Which orbitals give the best lower bound from a few operators: 6 electrons in 6 orbitals of CrH(CO)₃⁺

CrH(CO)₃⁺, tetrahedral at the metal. Bond lengths in Å: C3–O4 1.15. We keep 6 electrons in 6 atom-centred combinations of RHF/6-31G orbitals, and freeze the other 60. They are 1 = sp(C3), 2 = p(C3), 3 = p(O4), 4 = p′(C3), 5 = p′(O4), 6 = d(Cr).

Let a_p and b_p remove an up and a down electron from orbital p, and E_pq = a_p†a_q + b_p†b_q. Then H = Σ h_pq E_pq + ½ Σ (pq|rs) (E_pq E_rs − δ_qr E_ps) is defined by these rounded integrals, with h_pq = h_qp and (pq|rs) = (qp|rs) = (rs|pq). Any others are set to zero. That can drop small repulsion integrals, apart from their mean field, which we add to h. With that and the rounding, this H is only a model of the active space. Energies are in millihartree.
h11 = −3059, h22 = −2892, h33 = −3295, h44 = −2903, h55 = −3294, h66 = −1466, h12 = −4, h13 = 2, h14 = −2, h15 = 4, h16 = −218, h23 = −163, h26 = 24, h36 = −7, h45 = −158, h46 = 18, h56 = −6
(11|11) = 669, (11|22) = 573, (11|33) = 309, (11|44) = 575, (11|55) = 309, (11|66) = 350, (22|22) = 636, (22|33) = 376, (22|44) = 572, (22|55) = 368, (22|66) = 285, (33|33) = 844, (33|44) = 369, (33|55) = 759, (33|66) = 174, (44|44) = 641, (44|55) = 377, (44|66) = 279, (55|55) = 845, (55|66) = 174, (66|66) = 768
(12|12) = 88, (14|14) = 89, (16|16) = 9, (23|23) = 5, (24|24) = 33, (35|35) = 43, (45|45) = 5
(11|16) = 31, (11|23) = −9, (11|45) = −10, (22|16) = 19, (22|26) = 2, (22|45) = −2, (22|46) = 2, (33|16) = 9, (33|23) = −11, (33|45) = −11, (44|14) = 3, (44|16) = 20, (44|45) = −2, (44|46) = 2, (55|16) = 9, (55|23) = −10, (55|45) = −13, (66|16) = −25, (66|23) = −11, (66|26) = 5, (66|45) = −8, (66|46) = 4
(12|13) = −6, (12|16) = −2, (12|24) = 2, (12|26) = 3, (14|15) = −6, (14|16) = −2, (14|46) = 4, (23|45) = 3, (24|35) = 4

E₀ is the lowest energy of this finite-basis H for 6 electrons with total spin 0. ⟨H⟩ is linear in the moments γ_pq = ⟨E_pq⟩ and Γ(pq|rs) = ⟨E_pq E_rs⟩ − δ_qr γ_ps, the spin-free one- and two-electron reduced density matrices (RDMs). As H is real, we can take the state to be real, with γ_pq = γ_qp and Γ(pq|rs) = Γ(rs|pq) = Γ(qp|sr). Minimizing ⟨H⟩ over all values of the moments that meet a chosen set of necessary conditions is a semidefinite program, and gives a lower bound (the variational 2-RDM method, or bootstrap).

Our operators are the excitations E_pq, the triplet excitations M_pq = √6 b_p†a_q, the singlet pairs S_pq = b_q a_p + b_p a_q, the triplet pairs T_pq = √6 a_q a_p, the hole pairs S† and T†, and c_p = √2 a_p and c†. The square roots only clear fractions. Averaging a state over all directions of its spin leaves γ and Γ unchanged, so we always do so, for trial states too. Then γ and Γ determine the averages of our operators' products. Normal ordering gives
⟨S_pq†S_rs⟩ = Γ(pr|qs) + Γ(ps|qr)
⟨T_pq†T_rs⟩ = Γ(pr|qs) − Γ(ps|qr)
For holes, add 2δ_pq w_rs + 2δ_rs w_pq − δ_ps w_rq − δ_rq w_ps to each Γ(pq|rs), where w = δ − γ.

The N-representability conditions that we impose are:
- Sum rules, two for the number of electrons and one for the total spin: Σ γ_pp = 6, Σ_r Γ(pq|rr) = 5γ_pq and Σ_r Γ(pr|rq) = −γ_pq.
- Box bounds: 0 ≤ γ_pp ≤ 2, 0 ≤ Γ(pp|qq) ≤ 4, and any other γ is within ±1 and Γ within ±2.
- ⟨A†A⟩ ≥ 0 for each single operator A above.
- The square O†O has ⟨O†O⟩ ≥ 0 for every real combination O of the operators in a chosen basis, so that their moment matrix ⟨A†B⟩ is positive semidefinite. It has a block for each type of operator, and the constant 1 counts as type E. Complete blocks give the P (S, T), Q (S†, T†) and G (E, M) conditions.

This H is small enough to diagonalize, so we do that first. To make a trial state, we take the main kets of the exact lowest state, and optimize and round their amplitudes. This trial state, which we don't normalize, gives an upper bound. In its kets, pq creates the singlet pair a_p†b_q† + a_q†b_p†, and pp creates a_p†b_p†.
ψ = 100|11 33 45⟩ + 99|11 23 55⟩ + 91|11 33 55⟩ + 66|11 23 45⟩ + 52|11 33 44⟩ + 50|11 22 55⟩ + 22|16 23 55⟩ + 22|16 33 45⟩ + 20|11 22 45⟩ + 20|11 23 44⟩ + 19|16 33 55⟩ + 14|16 23 45⟩ + 12|16 33 44⟩ + 11|16 22 55⟩ − 9|22 33 45⟩ − 9|23 44 55⟩ − 7|22 33 55⟩ − 7|33 44 55⟩ + 5|11 24 35⟩ + 5|16 22 45⟩ + 5|16 23 44⟩ − 5|22 33 44⟩ − 5|22 44 55⟩ + 4|11 22 44⟩ + 4|23 55 66⟩ + 4|33 45 66⟩ + 3|23 45 66⟩ + 3|33 55 66⟩ − 2|11 36 55⟩ + |15 26 34⟩
Its energy is U ≈ −12483.790, and its correlation energy, counted from the determinant of its most occupied natural orbitals, is 86. The orbitals hold 1.90, 0.62, 1.39, 0.63, 1.38 and 0.09 electrons, each rounded separately. By the gap we mean U minus the lower bound, and by a gain or loss a rise or fall of the lower bound. We also solve with complete blocks beforehand, and use that bound and E₀ to judge our progress and decide when to stop.

We start with these operators in the basis:
Complete blocks: E, M, S, T
The bound is then −12504.47.

A complete block is the same condition in any orbitals, but a few operators are not, and nor are the box bounds. We add up to 13 operators in these orbitals, and then start again in localized orbitals that span the same space. To set that budget, we made a first run in each set of orbitals, not shown here. Each could go past 13 operators while its gap was still large, but had to stop once it had 25 or more. They added 15 and 10 respectively. We took the smallest number, but at least 13. At each step we look for single operators or small groups that would rule out the current minimizer, and shortlist them, mainly by cheap estimates that use ψ. We try each candidate by solving again, and keep the one that raises the bound most per operator. Those that we show or work through are picked afterwards: the winner, and a sample that favours large gains and violations. Choices are made before rounding, and ties or very near ties are broken arbitrarily. Gains, losses and computed bounds follow from the rounded gaps, so a very small gain or loss shows as zero. Moments, matrix entries, weights and other diagnostics are each rounded from unrounded values, so they can disagree in the last digits, or show as zero when small. Numbers are computed in floating point unless they are called proved. Proved bounds are rounded outwards, and the windows between them come from the printed numbers, as do percentages. By the minimizer we mean the optimal moments, taken near their analytic centre if they aren't unique.

The dual solution is a certificate: it writes ⟨H⟩ as the bound plus nonnegative terms, such as weighted squares. A term's slack is its value in ψ, so the slacks add up to the gap and show where the bound, or ψ, falls short. In a tight certificate, an operator's square can therefore have a large weight only if the operator nearly annihilates ψ. A certificate's split into squares isn't unique, so squares that we quote in different places can come from different splits. If a square averages to −v at the minimizer, forcing it up to zero should raise the bound by about kv²/2, where k is its stiffness. A new operator often gains more than that, since it allows other squares too. One extra solve gives the stiffness of every square: 1/k = gᵀ(∇²Φ)⁻¹g, where g is the gradient of that average with respect to the independent moments, and Φ = −μ Σ log det is the interior-point solver's barrier, summed over the blocks and scalar inequalities, at the central path's point with μ = gap/200.

Step 1. The gap is 20.68. We try 12 candidates, and show 7.
Slack in each block or other part of the certificate, leaving out any that rounds to zero: E 11.9, M 4.4, S 4.3, T 0.1.
(a) The minimizer has Γ(12|12) = −0.179 (−0.07 in ψ; coefficient 88 in ⟨H⟩, counting every term with this moment), Γ(14|14) = −0.177 (−0.07 in ψ; coefficient 89 in ⟨H⟩), Γ(11|11) = 1.788 (1.808 in ψ), γ11 = 1.881, γ22 = 0.63, γ44 = 0.64, Γ(22|22) = 0.10, Γ(24|24) = 0.00 and Γ(44|44) = 0.11. For O = S11† + 0.2 S22† + 0.2 S44†,
⟨O†O⟩ = [4 − 4γ11 + 2Γ(11|11)] + 0.04[4 − 4γ22 + 2Γ(22|22)] + 0.04[4 − 4γ44 + 2Γ(44|44)] + 0.8Γ(12|12) + 0.8Γ(14|14) + 0.16Γ(24|24) = 0.052 + 0.067 + 0.066 − 0.143 − 0.142 + 0.000 = −0.100, against 0.058 in ψ.
Adding S11†, S22† and S44† would give the enlarged matrix the lowest eigenvalue −0.093, whose eigenvector's square has stiffness 830, which suggests a gain of 3.6. They gain 7.14.
(b) The minimizer has Γ(34|53) = −0.55 (−0.60 in ψ; coefficient 0 in ⟨H⟩) and Γ(33|45) = 1.195 (1.230 in ψ; coefficient −22 in ⟨H⟩). For A = T34†, B = T35† and C = T24†,
⟨A†A⟩ = 6 − 3γ33 − 3γ44 + Γ(33|44) − Γ(34|43) = 1.337
⟨A†B⟩ = −3γ45 + Γ(33|45) − Γ(34|53) = −0.767, ⟨B†B⟩ = 6 − 3γ33 − 3γ55 + Γ(33|55) − Γ(35|53) = 0.47
⟨A†C⟩ = −3γ23 + Γ(23|44) − Γ(24|43) = −1.77, ⟨B†C⟩ = Γ(23|45) − Γ(25|43) = 0.80, ⟨C†C⟩ = 6 − 3γ22 − 3γ44 + Γ(22|44) − Γ(24|42) = 2.73
So O = A + 0.9B + 0.4C has ⟨O†O⟩ = −0.066, against 0.016 in ψ.
Adding T24†, T34† and T35† would give eigenvalue −0.035 and stiffness 2300, so we expect 1.4. They gain 1.71.
(c) The minimizer has γ44 = 0.643 (0.628 in ψ) and γ22 = 0.632 (0.616 in ψ). For A = T23† and B = T45†,
⟨A†A⟩ = 6 − 3γ22 − 3γ33 + Γ(22|33) − Γ(23|32) = 0.006
⟨A†B⟩ = Γ(24|35) − Γ(25|34) = −0.018, ⟨B†B⟩ = 6 − 3γ44 − 3γ55 + Γ(44|55) − Γ(45|54) = 0.005
So O = A + B has ⟨O†O⟩ = −0.025, against 0.0044 in ψ.
Adding T23† and T45† would give eigenvalue −0.013 and stiffness 4100, so we expect 0.35. They gain 0.37.
Gains from other candidates: S11†, S22† and S55† → 2.91; S11† and S33† → 0.07; S11†, S33† and S55† → 1.66; S11† and S44† → 0.58.
We keep S11†, S22† and S44†. To see why S11† and S22† go together, note that S11†|22 33 45⟩ = S22†|11 33 45⟩. These kets have amplitudes −9 and 100 in ψ, so they cancel in S11† + 0.09 S22†. Its square averages to 0.019 in ψ, against 0.030 for S11† alone. The new certificate has S22† in the square of S11† + 0.14 S44† + 0.14 S22†, with weight 144, and its cross terms with S22† supply 80 of the coefficient 88 of Γ(12|12) in ⟨H⟩.

Step 2. The gap is 13.54. We try 20 candidates, and show 8.
Slack by part: E 7.3, M 1.7, S 1.4, S† 3.0, T 0.1.
Terms with most slack, taking at most one from each block: the square of E55 + 0.98 E33 − 0.35 E54 − 2.12 + … with weight 301 has 3.3; the square of S11† + 0.14 S44† + 0.14 S22† with weight 144 has 3.0.
(a) The minimizer has Γ(33|33) = 0.853 (0.873 in ψ) and Γ(23|23) = 0.222 (0.246 in ψ; coefficient 5 in ⟨H⟩). For A = S33†, B = S23† and C = S22†,
⟨A†A⟩ = 4 − 4γ33 + 2Γ(33|33) = 0.159
⟨A†B⟩ = −2γ23 + 2Γ(23|33) = −0.420, ⟨B†B⟩ = 2 − γ22 − γ33 + Γ(22|33) + Γ(23|32) = 1.040
⟨A†C⟩ = 2Γ(23|23) = 0.443, ⟨B†C⟩ = −2γ23 + 2Γ(22|23) = −1.30, ⟨C†C⟩ = 4 − 4γ22 + 2Γ(22|22) = 1.71
So O = A + 0.9B + 0.4C has ⟨O†O⟩ = −0.063, against 0.0045 in ψ.
Adding S23† and S33† would give eigenvalue −0.059 and stiffness 320, so we expect 0.56. They gain 0.99, and separately they gain 0.08 and 0.04.
(b) The minimizer has Γ(11|11) = 1.77 (1.81 in ψ) and γ16 = 0.442 (0.415 in ψ; coefficient −436 in ⟨H⟩). For A = S11†, B = S16†, C = S22† and D = S44†,
⟨A†A⟩ = 4 − 4γ11 + 2Γ(11|11) = 0.065
⟨A†B⟩ = −2γ16 + 2Γ(11|16) = −0.055, ⟨B†B⟩ = 2 − γ11 − γ66 + Γ(11|66) + Γ(16|61) = 0.22
⟨A†C⟩ = 2Γ(12|12) = −0.233, ⟨B†C⟩ = 2Γ(12|62) = −0.05, ⟨C†C⟩ = 4 − 4γ22 + 2Γ(22|22) = 1.71
⟨A†D⟩ = 2Γ(14|14) = −0.232, ⟨B†D⟩ = 2Γ(14|64) = −0.05, ⟨C†D⟩ = 2Γ(24|24) = −0.03, ⟨D†D⟩ = 4 − 4γ44 + 2Γ(44|44) = 1.67
So O = A + 0.3B + 0.15C + 0.1D has ⟨O†O⟩ = −0.018, against 0.012 in ψ.
Adding S16† would give eigenvalue −0.020 and stiffness 7800, so we expect 1.6. It gains 2.13.
Gains from other candidates: S23† → 0.08; S33† → 0.04; S55† → 0.02; S66† → 1.33; T24†, T25† and T35† → 0.76; T24†, T34† and T35† → 0.77.
We keep S16†, which puts a singlet pair into sp(C3) and d(Cr).

Step 3. The gap is 11.41. We try 20 candidates, and show 8.
(a) The minimizer has Γ(35|35) = −0.033 (0.001 in ψ; coefficient 43 in ⟨H⟩) and Γ(55|55) = 0.833 (0.857 in ψ). For A = S33†, B = S55†, C = S23† and D = S45†,
⟨A†A⟩ = 4 − 4γ33 + 2Γ(33|33) = 0.158
⟨A†B⟩ = 2Γ(35|35) = −0.066, ⟨B†B⟩ = 4 − 4γ55 + 2Γ(55|55) = 0.168
⟨A†C⟩ = −2γ23 + 2Γ(23|33) = −0.42, ⟨B†C⟩ = 2Γ(25|35) = 0.01, ⟨C†C⟩ = 2 − γ22 − γ33 + Γ(22|33) + Γ(23|32) = 1.04
⟨A†D⟩ = 2Γ(34|35) = 0.02, ⟨B†D⟩ = −2γ45 + 2Γ(45|55) = −0.43, ⟨C†D⟩ = Γ(24|35) + Γ(25|34) = 0.05, ⟨D†D⟩ = 2 − γ44 − γ55 + Γ(44|55) + Γ(45|54) = 1.06
So O = A + B + 0.4C + 0.4D has ⟨O†O⟩ = −0.11, against 0.024 in ψ.
Adding S23†, S33†, S45† and S55† would give eigenvalue −0.090 and stiffness 220, so we expect 0.89. They gain 1.91.
(b) The minimizer has Γ(33|33) = 0.854 (0.873 in ψ) and Γ(23|23) = 0.222 (0.246 in ψ; coefficient 5 in ⟨H⟩). For A = S33†, B = S23† and C = S22†,
⟨A†A⟩ = 4 − 4γ33 + 2Γ(33|33) = 0.158
⟨A†B⟩ = −2γ23 + 2Γ(23|33) = −0.418, ⟨B†B⟩ = 2 − γ22 − γ33 + Γ(22|33) + Γ(23|32) = 1.041
⟨A†C⟩ = 2Γ(23|23) = 0.444, ⟨B†C⟩ = −2γ23 + 2Γ(22|23) = −1.30, ⟨C†C⟩ = 4 − 4γ22 + 2Γ(22|22) = 1.70
So O = A + 0.9B + 0.4C has ⟨O†O⟩ = −0.060, against 0.0045 in ψ.
Adding S23† and S33† would give eigenvalue −0.053 and stiffness 270, so we expect 0.38. They gain 0.92, and separately they gain 0.02 and 0.04.
Gains from other candidates: S33† → 0.04; S45† → 0.02; S66† → 0.37; T24†, T25†, T34† and T35† → 0.94; T24†, T25† and T35† → 0.83; T24†, T34† and T35† → 0.83.
We keep S23†, S33†, S45† and S55†. The operator S45† + 0.7 S44† puts an electron into the bonding combination of p′(O4) and p′(C3), φ5 + 0.7φ4 (where φ_p is orbital p), which already holds 1.94 electrons. So its square averages to only 0.092 in ψ, against 1.0 for S45† alone. The new certificate has S45† in the square of S55† + 0.94 S11† + 0.69 S33† + 0.68 S45† + 0.36 S44† + …, with weight 13, and its cross terms with S45† supply −49 of the coefficient −316 of γ45 in ⟨H⟩.

Step 4. The gap is 9.50. We try 15 candidates, and show 7.
Slack by part: single operators 0.1, E 5.0, M 2.5, S 0.5, S† 1.2, T 0.2.
Terms with most slack: the square of E55 + E33 − 0.4 E54 − 1.84 + … with weight 232 has 2.8; the square of S11† + 0.2 S16† + 0.17 S44† + 0.17 S22† + … with weight 136 has 1.1; the square of M66 + 0.96 M33 + 0.93 M55 + 0.73 M22 + … with weight 21 has 0.6.
The off-diagonal moments that lower the minimizer's energy most, relative to ψ, are γ16 = 0.424 (0.415 in ψ; coefficient −436 in ⟨H⟩), Γ(14|14) = −0.098 (−0.068 in ψ; coefficient 89 in ⟨H⟩) and Γ(12|12) = −0.098 (−0.069 in ψ; coefficient 88 in ⟨H⟩).
add | lowest eigenvector of the enlarged matrix | eigenvalue −v | eigenvector's square in ψ | k | kv²/2 | gain
S14† | S11† + 0.2 S16† + 0.1 S22† + 0.1 S14† + … | −0.0010 | 0.0076 | 18000 | 0.01 | 0.04
S46† | 0.9 S11† + 0.2 S55† + 0.2 S44† − 0.022 S46† + … | −0.00061 | 0.0075 | 41000 | 0.01 | 0.04
S56† | 0.9 S11† + 0.2 S44† + 0.2 S55† + 0.04 S56† + … | −0.00071 | 0.0074 | 34000 | 0.01 | 0.04
S66† | 0.8 S11† + 0.4 S16† + 0.3 S33† + 0.07 S66† + … | −0.0023 | 0.0068 | 40000 | 0.11 | 0.27
T23†, T45† | 0.7 T23† + 0.7 T45† | −0.010 | 0.0022 | 9600 | 0.48 | 0.64
T24†, T25†, T35† | 0.7 T25† + 0.7 T35† + 0.3 T24† | −0.017 | 0.0051 | 2600 | 0.38 | 0.47
T24†, T34†, T35† | 0.7 T34† + 0.7 T35† + 0.3 T24† | −0.017 | 0.0060 | 2600 | 0.38 | 0.47
We keep T23† and T45†.

Step 5. The gap is 8.86. We try 27 candidates, and show 9.
add | eigenvector | −v | in ψ | k | kv²/2 | gain
S13† | 0.9 S11† + 0.2 S16† + 0.2 S22† − 0.09 S13† + … | −0.00048 | 0.0054 | 33000 | <0.01 | 0.02
S46† | 0.9 S11† + 0.2 S55† + 0.2 S45† − 0.021 S46† + … | −0.00058 | 0.0061 | 40000 | 0.01 | 0.03
S56† | 0.9 S11† + 0.2 S44† + 0.2 S16† + 0.03 S56† + … | −0.00063 | 0.0062 | 39000 | 0.01 | 0.04
S66† | 0.8 S11† + 0.4 S16† + 0.2 S33† + 0.07 S66† + … | −0.0020 | 0.0048 | 49000 | 0.10 | 0.25
T13† | 0.8 T23† + 0.6 T45† + 0.09 T13† | −0.00085 | 0.0025 | 26000 | 0.01 | 0.04
T14† | 0.8 T45† + 0.7 T23† − 0.05 T14† | −0.00047 | 0.0026 | 41000 | <0.01 | 0.02
T16† | 0.7 T45† + 0.7 T23† + 0.1 T16† | −0.00064 | 0.0023 | 50000 | 0.01 | 0.05
T24†, T25†, T35† | 0.7 T25† + 0.7 T35† + 0.3 T24† − 0.05 T23† + … | −0.022 | 0.0054 | 2300 | 0.56 | 0.41
T24†, T34†, T35† | 0.7 T34† + 0.7 T35† + 0.3 T24† + 0.05 T23† + … | −0.023 | 0.0062 | 2200 | 0.58 | 0.40
We keep S66†, which puts a singlet pair into d(Cr). Note that S16†|16 33 45⟩ = −S66†|11 33 45⟩. These kets have amplitudes 22 and 100 in ψ, so they cancel in S16† + 0.22 S66†. Its square averages to 0.013 in ψ, against 0.19 for S16† alone. The new certificate has S66† in the square of S11† + 0.43 S16† + 0.16 S44† + 0.06 S66† + …, with weight 132.

With 11 operators added, the bound is −12492.40 and the gap is 8.61. We stop here, after trying two more steps and undoing them, because they gain little per operator. The first one's best candidate, T36†, would gain only 0.06.

The sum-of-squares certificate for the conditions that we chose, rounded to rational numbers and verified in exact arithmetic, proves E₀ ≥ −12492.40. These are some of its main squares:
weight | operator | slack
252 | E55 + 0.82 E33 − 0.47 E54 − 1.66 + … | 2.6
107 | M22 + M44 + 0.98 M66 + 0.85 M33 + … | 0.3
22 | M54 + 0.93 M32 − 0.55 M55 − 0.52 M33 + … | 0.4
The operator E55 − 1.5 E54 takes an electron from the antibonding combination of p′(O4) and p′(C3), φ5 − 1.5φ4, which holds only 0.07 electrons. So its square averages to only 0.32 in ψ, against 2.2 for E55 alone.

With the trial state, we have proved −12492.40 ≤ E₀ ≤ −12483.79, a window of 8.61, or 10% of ψ's correlation energy. Our earlier diagonalization gave E₀ ≈ −12485.51, so the lower bound is off by 6.89 and the upper by 1.72.

Now take localized orbitals. In terms of the first set of orbitals χ, they are:
1 = sp(C3) ≈ 0.98χ1 + 0.22χ6
2 = π(C3–O4) ≈ 0.53χ2 + 0.85χ3
3 = π′(C3–O4) ≈ 0.54χ4 + 0.84χ5
4 = π*(C3–O4) ≈ 0.85χ2 − 0.53χ3
5 = π*′(C3–O4) ≈ 0.84χ4 − 0.54χ5
6 = d(Cr) ≈ −0.22χ1 + 0.98χ6
The integrals are rounded afresh, so E₀ may change a little:
h11 = −3074, h22 = −3326, h33 = −3323, h44 = −2858, h55 = −2870, h66 = −1450, h13 = 3, h15 = 2, h16 = 138, h24 = 110, h26 = −18, h35 = 111, h36 = −14, h46 = 27, h56 = 21
(11|11) = 666, (11|22) = 371, (11|33) = 373, (11|44) = 503, (11|55) = 502, (11|66) = 359, (22|22) = 627, (22|33) = 572, (22|44) = 523, (22|55) = 492, (22|66) = 199, (33|33) = 622, (33|44) = 488, (33|55) = 528, (33|66) = 200, (44|44) = 558, (44|55) = 515, (44|66) = 268, (55|55) = 563, (55|66) = 261, (66|66) = 751
(12|12) = 20, (13|13) = 21, (14|14) = 66, (15|15) = 67, (16|16) = 19, (23|23) = 26, (24|24) = 152, (25|25) = 14, (34|34) = 14, (35|35) = 155, (45|45) = 23, (46|46) = 3, (56|56) = 3
(11|15) = −2, (11|16) = −35, (11|24) = 113, (11|35) = 115, (22|16) = −27, (22|24) = −116, (22|26) = 7, (22|35) = −100, (22|36) = 5, (22|46) = −2, (33|16) = −27, (33|24) = −97, (33|26) = 6, (33|35) = −114, (33|36) = 5, (44|16) = −37, (44|24) = 17, (44|26) = 4, (44|35) = 10, (44|36) = 3, (55|15) = 2, (55|16) = −37, (55|24) = 7, (55|26) = 4, (55|35) = 15, (55|36) = 3, (66|16) = 62, (66|24) = 46, (66|26) = −6, (66|35) = 45, (66|36) = −4, (66|46) = 7, (66|56) = 5
(12|14) = 35, (12|26) = −3, (12|46) = −6, (13|15) = 36, (13|36) = −3, (13|56) = −6, (14|16) = −2, (14|26) = −6, (14|46) = −12, (15|35) = 2, (15|36) = −6, (15|56) = −12, (16|24) = −10, (16|35) = −11, (23|25) = −9, (23|34) = −8, (23|45) = 18, (24|26) = −2, (24|35) = 125, (24|46) = 2, (25|34) = 14, (25|45) = 4, (26|35) = −2, (34|45) = 4, (35|36) = −2, (35|46) = 2

As before, we first diagonalize H, solve with complete blocks, and make a trial state:
ψ = 100|11 22 33⟩ − 13|11 22 55⟩ − 13|11 33 44⟩ − 7|11 24 35⟩ − 5|22 33 44⟩ − 5|22 33 55⟩ + 3|11 24 33⟩ + 2|11 22 35⟩ + 2|11 23 45⟩ + 2|11 24 55⟩ + 2|11 35 44⟩ + 2|11 44 55⟩ − |12 33 46⟩ − |13 22 56⟩ − |22 33 66⟩ − |22 35 44⟩ + |22 44 55⟩ − |24 33 55⟩ + |33 44 55⟩
Its energy is U ≈ −12486.275, and its correlation energy, counted from its first ket, is 85. The orbitals hold 1.99, 1.94, 1.94, 0.07, 0.07 and 0.00 electrons, each rounded separately.

With the same starting basis, the bound is −12504.70.

Step 1. The gap is 18.42. We try 12 candidates, and show 6.
Terms with most slack: the square of E35 + 0.98 E24 − 0.73 E22 + 2.12 + … with weight 184 has 3.9; the square of S16 + 0.83 S55 + 0.82 S44 + 0.29 S66 + … with weight 41 has 3.2; the square of M15 + 0.43 M13 − 0.17 M31 − 0.13 M51 + … with weight 27 has 1.5.
Off the diagonal, the energy is lowered most by Γ(15|15) = −0.24 (−0.10 in ψ; coefficient 67 in ⟨H⟩), Γ(14|14) = −0.24 (−0.10 in ψ; coefficient 66 in ⟨H⟩), Γ(24|35) = −0.329 (−0.301 in ψ; coefficient 250 in ⟨H⟩) and Γ(35|35) = −0.29 (−0.25 in ψ; coefficient 155 in ⟨H⟩).
add | eigenvector | −v | in ψ | k | kv²/2 | gain
S11†, S22†, S44† | 0.7 S11† + 0.7 S22† + 0.2 S44† | −0.11 | 0.022 | 170 | 1.0 | 2.46
S11†, S22†, S44†, S55† | 0.8 S11† + 0.5 S22† + 0.2 S44† + 0.1 S55† | −0.15 | 0.033 | 200 | 2.3 | 6.58
S11†, S33†, S55† | 0.7 S11† + 0.7 S33† + 0.2 S55† | −0.11 | 0.023 | 170 | 1.0 | 2.45
S11†, S55† | S11† + 0.1 S55† | −0.048 | 0.032 | 1100 | 1.3 | 1.04
S22†, S44† | S22† + 0.1 S44† | −0.041 | 0.0053 | 440 | 0.37 | 0.50
T23†, T45† | T23† + 0.07 T45† | −0.030 | 0.0066 | 3500 | 1.6 | 1.83
We keep S11†, S22†, S44† and S55†. Note that S11†|22 33 55⟩ = S55†|11 22 33⟩. These kets have amplitudes −5 and 100 in ψ, so they cancel in S11† + 0.05 S55†. Its square averages to 0.011 in ψ, against 0.021 for S11† alone. The new certificate has S55† in the square of S11† + 0.19 S22† + 0.11 S44† + 0.09 S55†, with weight 118, and its cross terms with S55† supply 42 of the coefficient 67 of Γ(15|15) in ⟨H⟩.

Step 2. The gap is 11.84. We try 21 candidates, and show 5.
Terms with most slack: the square of E35 + 0.9 E24 − 0.66 E22 + 2.09 + … with weight 200 has 3.1; the square of S11† + 0.21 S22† + 0.11 S44† + 0.09 S55† with weight 117 has 1.4; the square of S55 + 0.88 S66 + 0.68 S16 + 0.5 S44 + … with weight 21 has 0.6.
Off the diagonal, the energy is lowered most by Γ(24|35) = −0.327 (−0.301 in ψ; coefficient 250 in ⟨H⟩), Γ(35|35) = −0.279 (−0.246 in ψ; coefficient 155 in ⟨H⟩), Γ(15|15) = −0.17 (−0.10 in ψ; coefficient 67 in ⟨H⟩) and Γ(14|14) = −0.16 (−0.10 in ψ; coefficient 66 in ⟨H⟩).
add | eigenvector | −v | in ψ | k | kv²/2 | gain
S24† | 0.7 S11† + 0.5 S24† − 0.4 S22† + 0.06 S55† + … | −0.031 | 0.011 | 1800 | 0.86 | 1.26
S33† | 0.7 S33† + 0.6 S11† + 0.3 S22† + 0.2 S55† + … | −0.10 | 0.015 | 250 | 1.3 | 2.33
S35† | 0.8 S11† + 0.5 S35† + 0.08 S55† + 0.07 S44† + … | −0.033 | 0.017 | 1200 | 0.65 | 1.02
T23†, T25† | T23† − 0.1 T25† | −0.0021 | 0.027 | 3100 | 0.01 | 0.01
T23†, T45† | T23† + 0.07 T45† | −0.027 | 0.0066 | 2400 | 0.87 | 0.85
We keep S33†, which puts a singlet pair into π′(C3–O4). Note that S33†|11 22 55⟩ = S55†|11 22 33⟩. These kets have amplitudes −13 and 100 in ψ, so they cancel in S33† + 0.13 S55†. Its square averages to 0.0044 in ψ, against 0.068 for S33† alone. The new certificate has S33† in the square of S11† + 0.56 S33† + 0.45 S22† + 0.16 S55† + …, with weight 47.

Step 3. The gap is 9.51. We try 21 candidates, and show 6.
Slack by part: single operators 0.6, E 4.4, M 3.0, S 0.4, S† 1.0, T 0.1.
(a) The minimizer has Γ(22|33) = 3.75 (3.78 in ψ) and Γ(23|32) = −1.850 (−1.882 in ψ; coefficient 26 in ⟨H⟩). For A = T23† and B = T45†,
⟨A†A⟩ = 6 − 3γ22 − 3γ33 + Γ(22|33) − Γ(23|32) = 0.014
⟨A†B⟩ = Γ(24|35) − Γ(25|34) = −0.41, ⟨B†B⟩ = 6 − 3γ44 − 3γ55 + Γ(44|55) − Γ(45|54) = 5.59
So O = A + 0.07B has ⟨O†O⟩ = −0.016, against 0.0066 in ψ.
Adding T23† and T45† would give eigenvalue −0.016 and stiffness 2000, so we expect 0.26. They gain 0.38.
(b) The minimizer has Γ(12|14) = −0.012 (−0.001 in ψ; coefficient 70 in ⟨H⟩) and Γ(12|12) = 0.022 (0.012 in ψ; coefficient 20 in ⟨H⟩). For A = S11†, B = S22†, C = S24† and D = S35†,
⟨A†A⟩ = 4 − 4γ11 + 2Γ(11|11) = 0.050
⟨A†B⟩ = 2Γ(12|12) = 0.044, ⟨B†B⟩ = 4 − 4γ22 + 2Γ(22|22) = 0.070
⟨A†C⟩ = 2Γ(12|14) = −0.025, ⟨B†C⟩ = −2γ24 + 2Γ(22|24) = 0.032, ⟨C†C⟩ = 2 − γ22 − γ44 + Γ(22|44) + Γ(24|42) = 0.057
⟨A†D⟩ = 2Γ(13|15) = −0.026, ⟨B†D⟩ = 2Γ(23|25) = 0.006, ⟨C†D⟩ = Γ(23|45) + Γ(25|43) = −0.013, ⟨D†D⟩ = 2 − γ33 − γ55 + Γ(33|55) + Γ(35|53) = 0.06
So O = A − 0.8B + 0.8C + 0.5D has ⟨O†O⟩ = −0.046, against 0.037 in ψ.
Adding S24† and S35† would give eigenvalue −0.035 and stiffness 2100, so we expect 1.3. They gain 1.67, and separately they gain 0.62 and 0.61.
(c) The minimizer has γ55 = 0.082 (0.066 in ψ) and γ44 = 0.081 (0.067 in ψ). For A = T24† and B = T35†,
⟨A†A⟩ = 6 − 3γ22 − 3γ44 + Γ(22|44) − Γ(24|42) = 0
⟨A†B⟩ = Γ(23|45) − Γ(25|43) = −0.009, ⟨B†B⟩ = 6 − 3γ33 − 3γ55 + Γ(33|55) − Γ(35|53) = 0
So O = A + B has ⟨O†O⟩ = −0.018, against 0.0056 in ψ.
Adding T24† and T35† would give eigenvalue −0.0093 and stiffness 7400, so we expect 0.32. They gain 0.56.
Gains from other candidates: S24† → 0.62; S35† → 0.61; S46† → 0.07.
We keep S24† and S35†. Since S24† puts an electron into the nearly full π(C3–O4), it nearly annihilates ψ, and its square averages to only 0.053 there. The new certificate has S24† in the square of S11† − 0.36 S22† − 0.26 S33† + 0.25 S24† + …, with weight 68, and its cross terms with S24† supply all of the coefficient 70 of Γ(12|14) in ⟨H⟩.

Step 4. The gap is 7.84. We try 20 candidates, and show 8.
(a) The minimizer has Γ(11|11) = 1.976 (1.988 in ψ) and Γ(15|15) = −0.15 (−0.10 in ψ; coefficient 67 in ⟨H⟩). For A = S11†, B = S44†, C = S55† and D = S46†,
⟨A†A⟩ = 4 − 4γ11 + 2Γ(11|11) = 0.04635
⟨A†B⟩ = 2Γ(14|14) = −0.2925, ⟨B†B⟩ = 4 − 4γ44 + 2Γ(44|44) = 3.792
⟨A†C⟩ = 2Γ(15|15) = −0.2960, ⟨B†C⟩ = 2Γ(45|45) = 0.036, ⟨C†C⟩ = 4 − 4γ55 + 2Γ(55|55) = 3.791
⟨A†D⟩ = 2Γ(14|16) = 0.062, ⟨B†D⟩ = −2γ46 + 2Γ(44|46) = 0.00, ⟨C†D⟩ = 2Γ(45|65) = 0.00, ⟨D†D⟩ = 2 − γ44 − γ66 + Γ(44|66) + Γ(46|64) = 1.92
So O = A + 0.08B + 0.08C − 0.03D has ⟨O†O⟩ = −0.00081, against 0.010 in ψ.
Adding S46† would give eigenvalue −0.0023 and stiffness 11000, so we expect 0.03. It gains 0.09.
(b) The minimizer has Γ(22|33) = 3.751 (3.784 in ψ) and Γ(23|32) = −1.858 (−1.882 in ψ; coefficient 26 in ⟨H⟩). For A = T23† and B = T45†,
⟨A†A⟩ = 6 − 3γ22 − 3γ33 + Γ(22|33) − Γ(23|32) = 0.012
⟨A†B⟩ = Γ(24|35) − Γ(25|34) = −0.39, ⟨B†B⟩ = 6 − 3γ44 − 3γ55 + Γ(44|55) − Γ(45|54) = 5.61
So O = A + 0.07B has ⟨O†O⟩ = −0.015, against 0.0066 in ψ.
Adding T23† and T45† would give eigenvalue −0.015 and stiffness 2200, so we expect 0.25. They gain 0.28.
(c) The minimizer has γ55 = 0.078 (0.066 in ψ) and Γ(23|45) = −0.014 (0.000 in ψ; coefficient 36 in ⟨H⟩). For A = T24† and B = T35†,
⟨A†A⟩ = 6 − 3γ22 − 3γ44 + Γ(22|44) − Γ(24|42) = 0
⟨A†B⟩ = Γ(23|45) − Γ(25|43) = −0.011, ⟨B†B⟩ = 6 − 3γ33 − 3γ55 + Γ(33|55) − Γ(35|53) = 0
So O = A + B has ⟨O†O⟩ = −0.022, against 0.0056 in ψ.
Adding T24† and T35† would give eigenvalue −0.011 and stiffness 11000, so we expect 0.67. They gain 0.80.
Gains from other candidates: S14† → 0.00; S15† → 0.00; S23†, S25† and S45† → 0.33; S56† → 0.02; S66† → 0.16.
We keep T24† and T35†. Since T24† puts an electron into the nearly full π(C3–O4), it nearly annihilates ψ, and its square averages to only 0.0028 there. The new certificate has T24† in the square of T35† + 0.99 T24†, with weight 46.

Step 5. The gap is 7.04. We try 31 candidates, and show 10.
Slack by part: single operators 0.8, E 4.0, M 0.7, S 0.4, S† 0.8, T 0.1, T† 0.2.
Terms with most slack: the square of E35 + 0.97 E24 − 0.59 E22 + 1.81 + … with weight 192 has 2.7; the square of S11† + 0.1 S22† + 0.1 S33† + 0.09 S35† + … with weight 156 has 0.8.
(a) The minimizer has Γ(22|33) = 3.74 (3.78 in ψ). For A = S23† and B = S45†,
⟨A†A⟩ = 2 − γ22 − γ33 + Γ(22|33) + Γ(23|32) = 0.0271
⟨A†B⟩ = Γ(24|35) + Γ(25|34) = −0.250, ⟨B†B⟩ = 2 − γ44 − γ55 + Γ(44|55) + Γ(45|54) = 1.89
So O = A + 0.13B has ⟨O†O⟩ = −0.0060, against 0.0028 in ψ.
Adding S23† and S45† would give eigenvalue −0.0084 and stiffness 630, so we expect 0.02. They gain 0.15, and separately they gain 0.01 and 0.00.
(b) The minimizer has Γ(11|11) = 1.978 (1.988 in ψ) and Γ(15|15) = −0.14 (−0.10 in ψ; coefficient 67 in ⟨H⟩). For A = S11†, B = S44†, C = S55† and D = S66†,
⟨A†A⟩ = 4 − 4γ11 + 2Γ(11|11) = 0.04252
⟨A†B⟩ = 2Γ(14|14) = −0.2796, ⟨B†B⟩ = 4 − 4γ44 + 2Γ(44|44) = 3.794
⟨A†C⟩ = 2Γ(15|15) = −0.2806, ⟨B†C⟩ = 2Γ(45|45) = 0.017, ⟨C†C⟩ = 4 − 4γ55 + 2Γ(55|55) = 3.792
⟨A†D⟩ = 2Γ(16|16) = −0.0870, ⟨B†D⟩ = 2Γ(46|46) = 0.01, ⟨C†D⟩ = 2Γ(56|56) = 0.01, ⟨D†D⟩ = 4 − 4γ66 + 2Γ(66|66) = 3.98
So O = A + 0.07B + 0.07C + 0.02D has ⟨O†O⟩ = −0.00040, against 0.0047 in ψ.
Adding S66† would give eigenvalue −0.0018 and stiffness 42000, so we expect 0.07. It gains 0.17.
(c) The minimizer has Γ(22|33) = 3.74 (3.78 in ψ) and Γ(23|32) = −1.853 (−1.882 in ψ; coefficient 26 in ⟨H⟩). For A = T23† and B = T45†,
⟨A†A⟩ = 6 − 3γ22 − 3γ33 + Γ(22|33) − Γ(23|32) = 0.005
⟨A†B⟩ = Γ(24|35) − Γ(25|34) = −0.39, ⟨B†B⟩ = 6 − 3γ44 − 3γ55 + Γ(44|55) − Γ(45|54) = 5.61
So O = A + 0.07B has ⟨O†O⟩ = −0.022, against 0.0066 in ψ.
Adding T23† and T45† would give eigenvalue −0.022 and stiffness 1800, so we expect 0.44. They gain 0.30, though neither helps alone.
Gains from other candidates: S34† → 0.00; S46† and S66† → 0.26; T14† → 0.00; T15† → 0.00; T25† and T34† → 0.00; T26† → 0.02; T36† → 0.02.
We keep S66†, which puts a singlet pair into d(Cr). The new certificate has S66† in the square of S11† + 0.12 S35† + 0.11 S24† + 0.012 S66† + …, with weight 160, and its cross terms with S66† supply 7.9 of the coefficient 19 of Γ(16|16) in ⟨H⟩.

With 10 operators added, the bound is −12493.15 and the gap is 6.87. We stop here, because little is left to gain in this way.

The sum-of-squares certificate for the conditions that we chose, rounded to rational numbers and verified in exact arithmetic, proves E₀ ≥ −12493.15. These are some of its main squares:
weight | operator | slack
243 | E35 + 0.55 E24 − 0.47 E33 + 1.42 + … | 2.2
169 | E24 − 0.32 E22 − 0.26 E33 + 0.87 + … | 0.8
79 | M66 + 0.97 M22 + 0.97 M33 + 0.94 M44 + … | 0.2

With the trial state, we have proved −12493.15 ≤ E₀ ≤ −12486.27, a window of 6.88, or 8.1% of ψ's correlation energy. Our earlier diagonalization gave E₀ ≈ −12487.05, so the lower bound is off by 6.10 and the upper by 0.78.

Each set of orbitals has its own trial state, and complete blocks would leave them gaps of 7.06 and 5.97. So to compare them, we give how far each gap is above that:
operators added, at most | atom-centred orbitals | localized orbitals
0 | 13.62 | 12.45
2 | 13.62 | 12.45
4 | 4.35 | 5.87
7 | 4.35 | 1.87
9 | 2.44 | 1.07
11 | 1.55 | 0.90
The search in localized orbitals stopped at 10 operators, so its column can't improve beyond that.